Is there a gap in a four-state chain with the moves 01 ↔ 10, 13 ↔ 31 and 23 ↔ 32?

Each site of an infinite chain has the states |0⟩, |1⟩, |2⟩, |3⟩, and H = Σhᵢ, where hᵢ acts on 2 consecutive sites as 3P₁ + 2P₂ + 2P₃ + P₄, with orthogonal projectors on
P₁: |01⟩ − 2|10⟩
P₂: 3|13⟩ − |31⟩
P₃: 2|23⟩ − |32⟩
P₄: |11⟩
Bound Δ, the infimum of the positive spectrum over all finite defects and domain walls between zero-energy states.

All bounds are rounded outwards (lower ones down, upper ones up). The percentage after “at least” comes from the printed bounds, and is rounded down.

The moves conserve the counts N(1), N(2) and N(3). Up to period 3, the repeating patterns on which no term acts are 0, 2, 3, 02, 03, 12, 002, 003, 022, 033 and 122.

Upper bounds. H maps a finite defect in such patterns only to other shapes and positions of it, and any positive level among these is at least Δ (z is the Bloch phase per step, tried at ±1). A search of hundreds of defects for low levels gave these examples:
- …333 1 333… only hops, in steps of 1. On it 5H = 10 − 3z − 3z⁻¹. At z = 1 this is 4/5.
- …000 1 000… only hops, in steps of 1. On it 5H = 15 − 6z − 6z⁻¹. At z = 1 this is 3/5.
- …222 3 222… only hops, in steps of 1. On it 5H = 10 − 4z − 4z⁻¹. At z = 1 this is 2/5.

On 3 sites, h₁+h₂ splits the strings on which it acts into connected classes. Those with the lowest nonzero levels are:
011 101 110: [[8,−6,0], [−6,15,−6], [0,−6,17]]/5, characteristic polynomial 25x³ − 200x² + 439x − 228, eigenvalues 0.754, 2.61, 4.64
013 031 103: [[12,−3,−6], [−3,1,0], [−6,0,12]]/5, characteristic polynomial x(25x² − 125x + 123), eigenvalues 0, (25 − √133)/10, (25 + √133)/10
112 (and 1 more with this spectrum): 1
113 131 311: [[14,−3,0], [−3,10,−3], [0,−3,6]]/5, characteristic polynomial (x − 2)(25x² − 100x + 66), eigenvalues (10 − √34)/5, 2, (10 + √34)/5
123 132 312: [[8,−4,0], [−4,11,−3], [0,−3,1]]/5, characteristic polynomial x(25x² − 100x + 82), eigenvalues 0, (10 − 3√2)/5, (10 + 3√2)/5
130 301 310: [[9,0,−3], [0,3,−6], [−3,−6,13]]/5, characteristic polynomial x(25x² − 125x + 138), eigenvalues 0, (25 − √73)/10, (25 + √73)/10
133 313 331: [[9,−3,0], [−3,10,−3], [0,−3,1]]/5, eigenvalues 0, 7/5, 13/5
213 231 321: [[9,−3,0], [−3,9,−4], [0,−4,2]]/5, characteristic polynomial x(25x² − 100x + 92), eigenvalues 0, (10 − 2√2)/5, (10 + 2√2)/5
223 232 322 (and 1 more with this spectrum): [[8,−4,0], [−4,10,−4], [0,−4,2]]/5, eigenvalues 0, 6/5, 14/5

Lower bounds. Let εₘ be the least nonzero level of m consecutive terms with open ends. Terms more than 1 apart commute, so their products are ≥ 0, and ‖h‖ ≤ 3. Squaring the block and adding its translates, as Knabe did, then gives Δ ≥ (mεₘ − 3)/(m − 1). Gosset and Mozgunov's weights j(m + 1 − j) on the terms give (28/27)(ε₆ − 9/28) at m = 6. A semidefinite program also finds a γ for which H² − γH splits into positive m-term pieces and positive distant products, so Δ ≥ γ.
m | largest matrix | εₘ ≥ | in the class of | Knabe | Gosset–Mozgunov | unknowns in the program | γ | seconds
2 | 3 | 0.7538 | 011 | none | none | 4 | 0.399999 | 0.05
3 | 6 | 0.6645 | 0011 | none | none | – | not run | 0.04
4 | 10 | 0.6242 | 00011 | none | 0.0288 | – | not run | 0.1
5 | 20 | 0.5995 | 122223 | none | 0.186 | – | not run | 0.4
6 | 35 | 0.5483 | 1222223 | 0.0579 | 0.235 | – | not run | 1

A short certificate, checked exactly, is M = {h₁,h₂} + ΣᵢΣ_P aᵢ(P) g(P) Pᵢ ≥ 0, where h = Σg(P) P:
projector | g | a₁, a₂ | g − Σa
P₁ | 3 | 5/3, 14/15 | 2/5
P₂ | 2 | 9/10, 7/10 | 2/5
P₃ | 2 | 4/5, 4/5 | 2/5
P₄ | 1 | 1/4, 7/20 | 2/5
The anticommutators have total weight 1 at distance 1, as in H², and farther terms commute and have products ≥ 0. So the translates of M add up to at most H² − (2/5)H, and Δ ≥ 2/5. On the tightest classes of connected states on which a term acts, M is
001 010 100: [[14,−46,36], [−46,153,−122], [36,−122,100]]/25, characteristic polynomial x(625x² − 6675x + 546), eigenvalues 0, 0.0824, 10.6
011 101 110: [[255,−392,144], [−392,744,−520], [144,−520,729]]/100, eigenvalues 0.0130, 3.39, 13.9
013 031 103: [[221,−39,−208], [−39,7,36], [−208,36,200]]/50, characteristic polynomial x(1250x² − 10700x + 533), eigenvalues 0, 0.0501, 8.51
023 032 (and 1 more with this spectrum): [[32,−16], [−16,8]]/25, eigenvalues 0, 8/5
111: 13/5
112: 1/4
113 131 311: [[511,−210,36], [−210,248,−126], [36,−126,93]]/100, eigenvalues 0.0899, 2.00, 6.43
123 132 312: [[64,−104,24], [−104,169,−39], [24,−39,9]]/50, eigenvalues 0 (×2), 121/25
130 301 310: [[81,36,−99], [36,28,−68], [−99,−68,169]]/50, characteristic polynomial x(625x² − 3475x + 1242), eigenvalues 0, 0.384, 5.18
133 313 331: [[81,−81,18], [−81,108,−27], [18,−27,7]]/50, characteristic polynomial x(2500x² − 9800x + 2457), eigenvalues 0, (98 − √7147)/50, (98 + √7147)/50
201 210: [[14,−28], [−28,56]]/25, eigenvalues 0, 14/5
211: 7/20
213 231 321: [[63,−69,24], [−69,103,−40], [24,−40,16]]/50, characteristic polynomial x(625x² − 2275x + 552), eigenvalues 0, (91 − √6073)/50, (91 + √6073)/50
223 232 322 (and 1 more with this spectrum): [[32,−48,16], [−48,72,−24], [16,−24,8]]/25, eigenvalues 0 (×2), 112/25

The certificate meets the last defect's level, so Δ = 2/5 exactly. The level ε₆ exceeds Δ by at least 37%.